A moment bootstrap for the spinless t–V model on the stub chain at n = 1/2

Spinless fermions move on an infinite one-dimensional lattice with sites A, B and C in each cell. Each cell's bonds, with the far end's cell offset in brackets, are of two types:
  α (backbone): A–B, B–A(1), with t = 1
  β (stubs): A–C, with t = 2
Coordination numbers are 3 for A, 2 for B, and 1 for C.

  H = Σ_bonds [−t T_ij + V q_i q_j],

with T_ij = c†_i c_j + h.c. and q_i = n_i − ½. Here V = 1.5. There are n = 1/2 fermions per site, or 3/2 per cell, and e is the ground-state energy per site. Which families of operators raise the lower bound on e most?

Bounds on e are rounded outwards (lower ones down, upper ones up). Gaps and percentages come from the rounded bounds.

For any operators O_a, the matrix ⟨O_a† O_b⟩ is positive semidefinite. The expectation values (moments) of a ground state averaged over the symmetries of H, particle–hole included, obey this. So the least energy of all symmetric moments that do, and that have the given density, is a lower bound, which a sum of squares certifies. Sites are named by position, so B1 is site B of cell 1. The equations of motion
  [c(A1), H] = −[c(B0) + c(B1)] − 2 c(C1) + 1.5 [q(B0) + q(B1) + q(C1)] c(A1),
  [c(B0), H] = −[c(A0) + c(A1)] + 1.5 [q(A0) + q(A1)] c(B0),
  [c(C0), H] = −2 c(A0) + 1.5 q(A0) c(C0)
suggest which O to try.

Positive density matrices on single bonds, kept throughout, give e ≥ −1.708334. At that optimum the amplitudes g = ⟨c†_i c_j⟩ around site A have Σg² = 3 × 0.500² ≈ 0.750, above Pauli's limit ⟨n⟩(1 − ⟨n⟩) = 0.500 × 0.500 ≈ 0.250. Operators are taken from windows: those of radius 0 to 15, counted in bonds, around the sites A0 B0 C0 A1 B1 C1 A2 C2 hold 8, 10, 12, 16, …, 48 and 52 sites. Taking as O every c_i and c†_i in the largest window gives −1.185672. With windows of radius 0, 1, 2, 3, 5, 8, 12 and 15 this bound is −1.191422, −1.185726, −1.185679, −1.185673, −1.185672, −1.185672, −1.185672 and −1.185672.

Upper bounds come from trial states. Uncorrelated sites, filled at random, have energy 0. A Hartree–Fock state in a quadrupled cell (densities that differ by up to 0.76 on equivalent sites) gives e ≤ −0.948135. Matrix-product states of bond dimension 16 and 89 give e ≤ −0.951248 and −0.959056. Large domains of trial states with densities 1/3 and 2/3 give e ≤ −0.967367. A gap is the distance from a lower bound to −0.967367, relative to the energy 0.967367 gained over the uncorrelated sites.

Each round now tries every remaining family and keeps the best. One-site operators fill the window of radius 7, and the others that of radius 6, which has 23 bonds. Here a pair i, j is a bond; a triple i, j, k is any three connected sites; l is two bonds from i. Adjoints are included. The 6-site ρ is the density matrix of the sites A0 B0 C0 A1 B1 C1. A ground state also has ⟨[H, O]⟩ = 0, which is tried for number-conserving O of low degree whose equation needs no new moments. Each entry is the rise of the rounded lower bound, in percent of the distance 0.218305 from −1.185672 to the upper bound, and 0 stands for anything under 0.05.
family | new moments at first | round 1 | round 2 | round 3
{n_i, c†_i c_j} | 131 | 73.9 | 0 | 0.1
c_i c_j | 42 | 0 | 0 | 0
q_i c_j | 166 | 97.7 | 1.1 | kept
q_i q_j | 42 | 0 | 0 | 0
c†_i c_j c_k | 352 | 0 | 0.8 | 0.3
q_i q_j c_k | 427 | 94.5 | 0.9 | 0.3
c_i c_j c_k | 32 | 0 | 0 | 0
c†_i c_l | 129 | 0 | 0 | 0
c_i c_l | 69 | 0 | 0 | 0
q_i c_l | 246 | 0 | 0.7 | 0.3
6-site ρ | 199 | 98.3 | kept | kept
⟨[H, O]⟩ = 0 | 0 | no equations | 0.1 | 0
Once 6-site ρ is in, the gain from c†_i c_j c_k grows from 0% to 0.8%. Once 6-site ρ is in, the gain from q_i c_l grows from 0% to 0.7%. Most of what q_i c_j offered in round 1 is also supplied by 6-site ρ. Most of what q_i q_j c_k offered in round 1 is also supplied by 6-site ρ.

In the ladder each row adds to those above it. The last columns are some uncertified means at one optimum. Sums and limits use their unrounded values.
added | moments | largest matrix | seconds for this solve alone | lower bound | gap | T_ij on α | q_i q_j on α | T_ij on β | q_i q_j on β | Σg² | Pauli's limit
bonds only | 4 | 2 | <0.1 | −1.708334 | 77% | 1.000 | −0.250 | 1.000 | −0.250 | 0.750 | 0.250
c_i | 36 | 52 | <0.1 | −1.185672 | 23% | 0.381 | −0.250 | 0.835 | −0.250 | 0.247 | 0.250
6-site ρ | 235 | 52 | 0.1 | −0.971072 | 0.38% | 0.365 | −0.094 | 0.803 | −0.197 | 0.228 | 0.250
q_i c_j | 381 | 98 | 0.3 | −0.968701 | 0.14% | 0.357 | −0.093 | 0.809 | −0.198 | 0.227 | 0.250
q_i q_j c_k | 965 | 185 | 2 | −0.967999 | 0.065% | 0.354 | −0.092 | 0.811 | −0.199 | 0.227 | 0.250

From the bound −0.967999 after round 3, leaving out 6-site ρ costs 0.001922; c_i costs 0.001737; q_i c_j costs 0.001114; q_i q_j c_k costs 0.000702.

Result: −0.967999 ≤ e ≤ −0.967367, a gap of 0.065%. The best single-domain mean-field energy found, −0.948135, is too high by 0.019232 to 0.019864.